Local-energy lower bounds in the S sector of charges −3, −1, +4 with masses 2, 1, 3

Particles 1, 2 and 3 have charges −3, −1, +4 and masses 2, 1, 3, and move in continuous space. With ħ = 1,
H = p₁²/4 + p₂²/2 + p₃²/6 − 12/r₁ − 4/r₂ + 3/r₁₂,
where r₁ and r₂ are measured from particle 3 and p₃ = −p₁ − p₂.
The S sector has L = 0 and even parity. Its continuum starts at E∞ = −86.4, the 1s energy of the pair (1, 3), whose reduced mass is 1.2. Bound the bottom E₁ of its spectrum from below without knowing any higher level, with gaps relative to the binding energy B = E∞ − E₁.

Bounds and the final range are rounded outwards (lower ends down, upper ends up). Gaps come from the printed numbers.

Barta's inequality. Take φ = exp(−S), which needn't be normalizable. Writing ψ = φf gives ⟨H⟩ = ∫ |φ|² Σᵢ|∇ᵢf|²/(2mᵢ) + ⟨Hφ/φ⟩, so E₁ is at least the infimum of the local energy Hφ/φ = V + Σᵢ(ΔᵢS − |∇ᵢS|²)/(2mᵢ). The poles of the potential V cancel if S's slope in each distance is exactly that pair's reduced mass times its attraction, here 1.2 × 12, 0.75 × 4 and −(2/3) × 3. That gives S₀ = 14.4r₁ + 3r₂ − 2r₁₂ and, with θᵢ the angle at particle i,
Hφ/φ = −95.4 + 14.4 cos θ₁ + 6 cos θ₂ − 14.4 cos θ₃.
This is least on a straight line, since a stationary triangle would need all three cosines' coefficients to share a strict sign. With particle 1, 2 or 3 in the middle it is −118.2, −101.4 or −60.6, so E₁ ≥ −118.2. Dropping the repulsion and p₃² gives −152, which is worse. From above, 111 Hylleraas terms give E₁ ≤ −86.8268, which sets the scale B ≈ 0.4268.

Cubic corrections. Take S = S₀ + P/(ℓ² + r₁² + r₂²) with ℓ = 0.2, where the cubic P leaves those slopes unchanged wherever two particles meet. Hφ/φ is concave in P, so the best P solves a convex problem. Its terms were dropped one at a time, always the one least missed on a sample of triangles. The table admits them in the reverse order, and gives the best bound so far:
term added | E₁ ≥ | gap/B
r₁₂² | −118.2 | 74
r₂(r₁² − r₁₂²) | −108.5 | 51
r₁³ | −97 | 24
[r₁r₂(r₁ + r₂ − r₁₂) + r₁₂(r₁² + r₂²)/2] | −94.87 | 19
r₁(r₂² − r₁₂²) | −94.33 | 18
r₁₂³ | −94.12 | 17
r₂³ | −91.36 | 11
r₂² | −89.98 | 7.4
r₁² | −89.32 | 5.8
r₁₂(r₁² − r₂²) | −89.23 | 5.6
With all the terms, ℓ = 0.06 gives −89.8, ℓ = 0.5 gives −92.58 and ℓ = 1 gives −97.7.

Certificates. Clearing denominators turns Hφ/φ − E into a polynomial of degree 11, and its Bernstein coefficients are checked to be nonnegative on boxes of size and shape that cover all triangles, however large. With P's coefficients rounded, which can cost a little,
P = 0.4r₁₂² − 1.4r₂(r₁² − r₁₂²) proves E₁ ≥ −108.7;
P = 0.29r₁₂² − 1.4r₁³ − 1.1r₂(r₁² − r₁₂²) proves E₁ ≥ −97.2;
P = 0.154r₂² + 0.157r₁₂² − 3.64r₁³ − 1.3r₂³ − 0.789r₁₂³ − 1.3r₁(r₂² − r₁₂²) − 1.97r₂(r₁² − r₁₂²) + 2.43[r₁r₂(r₁ + r₂ − r₁₂) + r₁₂(r₁² + r₂²)/2] proves E₁ ≥ −90.02. On a few triangles, the local energy of S₀ compares as follows with that for the last P, whose three parts use the unrounded slopes:
r₁, r₂, r₁₂ | Hφ/φ for S₀ | S's three slopes | V | terms linear in S | quadratic term | Hφ/φ
0.07, 0.14, 0.14 | −90.2 | 13.8, 3.22, −0.353 | −178.57 | 184.45 | −88.20 | −82.32
0.07, 0.14, 0.21 | −60.6 | 13.8, 3.61, −0.115 | −185.7 | 188.7 | −70.4 | −67.4
0.07, 0.35, 0.28 | −118.2 | 14.2, 1.82, 0.597 | −172.1 | 178.5 | −92.4 | −86.0
0.07, 0.35, 0.42 | −60.6 | 14.1, 1.94, 0.779 | −175.7 | 171.1 | −83.8 | −88.4
0.14, 0.07, 0.07 | −101.4 | 12.0, 3.68, −1.05 | −100.0 | 122.7 | −81.9 | −59.2
0.14, 0.21, 0.28 | −76.7 | 12.6, 3.20, 0.333 | −94.0 | 84.8 | −72.5 | −81.7
0.21, 0.28, 0.35 | −82.0 | 11.9, 3.12, 0.481 | −62.9 | 54.4 | −68.9 | −77.4
0.35, 0.14, 0.28 | −93.3 | 10.3, 4.42, 0.00536 | −52.143 | 70.051 | −67.333 | −49.425

What holds the cubic bound down at ℓ = 0.2. The dual optimum (uncertified) is a distribution over the triangles where Hφ/φ is least. Each row merges nearby triangles and shows the heaviest:
weight | r₁, r₂, r₁₂
61% | 0.102, 0.510, 0.557
20% | infinitely large, as ≈ 0 : 1.00 : 1.00 (flat)
7% | 0.052, 0.203, 0.151 (flat)
7% | 0.0840, 0.0983, 0.0143 (flat)
5% | infinitely large, as 1.00 : 1.00 : ≈ 0 (flat)
< 1% | all others

Higher degrees. Take S = S₀ + P/(ℓ² + r₁² + r₂²)ⁿ, with P of degree 2n + 1 and ℓ from a coarse scan:
n | coefficients | ℓ | E₁ ≥ | gap/B | seconds
1 | 10 | 0.2 | −89.23 | 5.6 | 2
2 | 40 | 0.2 | −86.944 | 0.27 | 20
3 | 98 | 0.1 | −86.8429 | 0.038 | 100
So −86.8429 ≤ E₁ ≤ −86.8268. The binding energy lies between 0.4268 and 0.4429.